Freezing one spin at a time: a lower bound for a complete bipartite graph of 2 and 4 sites in the Hubbard model

The six sites have one orbital each, and the eight bonds are 2–3, 1–3, 1–4, 1–5, 1–6, 2–4, 2–5 and 2–6. The Hamiltonian is H = −t Σ hᵢⱼ + U Σ nᵢ↑nᵢ↓, where hᵢⱼ = Σσ (c†ᵢσ cⱼσ + h.c.) hops along a bond. Here t = 1 and U = 2, so energies are in units of t.

We bound E₀, the lowest energy of this finite lattice model with four electrons, from below using only 6×6 matrices.

Bounds are rounded outwards (lower ones down, upper ones up, after a tiny safety margin that can shift even round values), unless marked “about”. Gaps and percentages come from the printed numbers.

The one-electron levels are ±2.828 and 0 (four times), so four free electrons leave an open shell, with two in the four orbitals at 0. Minimizing the one-body part and the interaction separately gives about −5.66. From above, the best determinant found, which breaks spin symmetry with |n↑ − n↓| up to 0.59, gives −4.882 and a numerical eigenvector of spin 0 over 225 determinants gives E₀ ≤ −5.030, a correlation energy of 0.148.

Every multiplet has a state with two electrons of each spin. Write H = H↑ + H↓, where H↑ has the up spins' one-body terms and half of the interaction. The down electrons don't move in H↑ (a Falicov–Kimball model), so its minimum is found by freezing them on two sites, raising those by 1, and filling the lowest two levels. H↓ has the same minimum. There are 15 patterns, in 3 symmetry classes, and all were bounded in interval arithmetic in <0.01 s. A bond is cut if just one of its ends holds a frozen electron.

frozen on | equivalent patterns | bonds cut | moving electrons there | energy ≥
{3, 4} | 6 | 4 | not unique | −2.6262
{1, 3} | 8 | 4 | not unique | −2.5256
{1, 2} | 1 | 8 | not unique | −2.3723

With {3, 4} frozen, the filled levels are −2.626 and 0, and the next is 0.000. No pattern cuts fewer than its four bonds. Before rounding, the filled levels add up to the table's first energy, so E₀ ≥ 2×(−2.6262) = −5.2524. That closes 65% of the distance from −5.66 to the upper bound and leaves 150% of the correlation energy.

Nothing yet makes the frozen and the moving electrons share one density, as the two spins do at Sᶻ = 0 in any multiplet. Adding Σ wᵢ(nᵢ↑ − nᵢ↓) to H↑ and subtracting it from H↓ leaves H unchanged, and keeps the halves mirror images. A moving electron now pays wᵢ and a frozen one −wᵢ. The table gives mean densities per spin and site for the pattern above, each rounded on its own, and tuned values of w, with w₁ = 0.

equivalent sites | frozen | trial state | w
1, 2 | 0 | 0.25 | 0
3, 4, 5, 6 | 1/2 | 0.37 | −0.1

lowest patterns now | bonds cut | filled levels' sum ≥ | Σw over the pattern | energy ≥
{1, 3} | 4 | −2.6779 | −0.1 | −2.5779
{3, 4} | 4 | −2.7736 | −0.2 | −2.5736
{1, 2} | 8 | −2.5315 | 0 | −2.5315

So E₀ ≥ 2×(−2.5779) = −5.1558, and the gap shrinks by 43%, to 85% of the correlation energy. For other U and electron numbers N the same steps give:

U | N | a lowest pattern at w = 0 | bonds cut | E₀ ≥ | with tuned w | E₀ ≤ (determinant)
−4 | 4 | {1, 2} | 8 | −12.001 | −11.644 | −11.086
0.5 | 4 | {3, 4} | 4 | −5.539 | −5.510 | −5.444
4 | 4 | {3, 4} | 4 | −4.988 | −4.828 | −4.324
8 | 4 | {3, 4} | 4 | −4.681 | −4.467 | −3.687
16 | 4 | {3, 4} | 4 | −4.412 | −4.170 | −3.252
2 | 2 | {3} | 2 | −5.465 | −5.363 | −5.286
2 | 6 | {1, 2, 3} | 6 | −4.528 | −4.528 | −4.188
2 | 8 | {1, 2, 3, 4} | 4 | −1.253 | −1.156 | −0.882
2 | 10 | {1, 2, 3, 4, 5} | 2 | 2.535 | 2.637 | 2.714